Quantum free energy of scalar vibrations on a two-dimensional net with coordination 4 at T = 1/10

The infinite net has sites A, B and C in each cell (r₁,r₂). The bonds are A–B, A–B(−1,0), A–C, A–C(0,−1), B–B(0,1), C–C(0,1) and their translates, where a bare letter means cell 0. Each site has one displacement u, with mass 2 on A and 1 on B, C. Bonds have energy ½κ(u − u′)², with κ = 1 on every bond. With ħ and Boltzmann's constant 1, bound W, the excess of the quantum over the classical free energy per mode.

Bounds are rounded outwards (lower ones down, upper ones up), and the gaps between them come from the printed numbers.

W is the mean of g = T ln(sinh y/y), y = 5√x, over the eigenvalues x = ω² of D, the matrix of force constants with each row divided by the mass of its site. As a sum of T ln(1 + x/ν²) over Matsubara frequencies ν, g(x) has derivatives of alternating sign. The absolute entries of D map the site weights (1, 2, 2) to (6, 14, 14), at most 7 times as much, so x ≤ 7.

Site A has four springs to mass 1, so Dᵢᵢ = 2 and (D²)ᵢᵢ = 2² + 4×1/2 = 6.
Each of the two sites B and C has two springs to mass 2 and two springs to mass 1, so Dᵢᵢ = 4 and (D²)ᵢᵢ = 4² + 2×1/2 + 2×1 = 19.

For k = 0, 1, …, the moments mₖ = ⟨xᵏ⟩ begin 1, 10/3, 44/3, 217/3, 378, 2045, 67957/6, 765805/12. The means of (7 − x)xᵏ begin 11/3, 26/3, 91/3, 385/3, 601, 17933/6.

A Gauss, Radau or Lobatto rule replaces the spectrum by a few weighted nodes with the same moments up to order K, fixing none, one or both ends of x's range as nodes. The others are the roots of a polynomial that is orthogonal under the weight which vanishes at those ends. The rule integrates a Hermite interpolant of g, whose remainder has one sign, so rules with a node at 0 give lower bounds and the others upper bounds.
K = 1: Lobatto gives (11/21) g(0) + (10/21) g(7), so W ≥ 0.473.
   Gauss gives g(10/3), so W ≤ 0.623.
K = 2: Radau gives (8/33) g(0) + (25/33) g(22/5), so W ≥ 0.563.
   Radau gives (121/153) g(26/11) + (32/153) g(7) ≈ 0.392 + 0.208, so W ≤ 0.600.
K = 3: Lobatto gives (25/147) g(0) + (104/147) g(7/2) + (6/49) g(7) ≈ 0 + 0.4546 + 0.1219, so W ≥ 0.576.
   Gauss, from the roots of 32x² − 211x + 234, gives 0.4903 g(1.411) + 0.5097 g(5.183) ≈ 0.170 + 0.421, so W ≤ 0.591.
K = 4: Radau, from the roots of 234x² − 1792x + 2807, gives (797/8421) g(0) + 0.49351 g(2.1963) + 0.41185 g(5.4618) ≈ 0 + 0.2326 + 0.3515, so W ≥ 0.5841.
   Radau, from the roots of 325x² − 1869x + 1729, gives 0.40739 g(1.1585) + 0.53449 g(4.5923) + 0.05812 g(7) ≈ 0.12244 + 0.40889 + 0.05785, so W ≤ 0.5892.
K = 5: Lobatto, from the roots of 1729x² − 11843x + 15848, gives 0.071359 g(0) + 0.43747 g(1.824) + 0.45726 g(5.026) + 0.033908 g(7) ≈ 0 + 0.1815 + 0.3704 + 0.0337, so W ≥ 0.5856.
   Gauss, from the roots of 797x³ − 7824x² + 20905x − 12581, gives 0.28925 g(0.84734) + 0.396141 g(3.26677) + 0.3146 g(5.703) ≈ 0.06892 + 0.24333 + 0.27582, so W ≤ 0.5881.
K = 6: Radau, from the roots of 25162x³ − 280374x² + 915490x − 797411, gives 0.04750 g(0) + 0.34810 g(1.3865) + 0.35257 g(3.9089) + 0.25183 g(5.8473) ≈ 0 + 0.11910 + 0.24332 + 0.22426, so W ≥ 0.5866.
   Radau, from the roots of 47498x³ − 419941x² + 979375x − 503259, gives 0.23772 g(0.71573) + 0.367226 g(2.758) + 0.376732 g(5.3675) + 0.0183246 g(7) ≈ 0.04979 + 0.20175 + 0.31801 + 0.01824, so W ≤ 0.5878.

Gaps are relative to the last row's midpoint, W ≈ 0.587, and some odd K are skipped.
K | W ≥ | W ≤ | gap/W
6 | 0.5866 | 0.5878 | 0.20%
7 | 0.58689 | 0.58748 | 0.10%
8 | 0.58711 | 0.58741 | 0.051%
10 | 0.587245 | 0.587329 | 0.014%
12 | 0.587275 | 0.587302 | 0.0046%
14 | 0.5872849 | 0.5872933 | 0.0014%
16 | 0.5872878 | 0.5872906 | 0.00048%
18 | 0.58728879 | 0.58728967 | 0.00015%
19 | 0.58728894 | 0.58728946 | 8.9×10⁻⁵%
These rules and 20 exact moments took 0.1 s. The Wigner–Kirkwood series begins 25/18 − 275/54 + 19375/486 − 3125/8 ≈ −354.5, with growing terms. Over a range of T, K = 8 gives:
T | W ≥ | W ≤
2/5 | 0.292239 | 0.292240
1/5 | 0.447288 | 0.447301
1/10 | 0.58711 | 0.58741
1/20 | 0.6904 | 0.6917
1/40 | 0.7589 | 0.7611

Doubling the mass of every C changes the moments to 1, 8/3, 59/6, 521/12, 1715/8, …, and K = 19 then gives 0.50522916 ≤ W′ ≤ 0.50522977. The reduced isotopic partition-function ratio r per C has ln r = 3(W − W′)/T, so 2.461775 ≤ ln r ≤ 2.461809, where Bigeleisen and Mayer's first-order formula gives 8.33.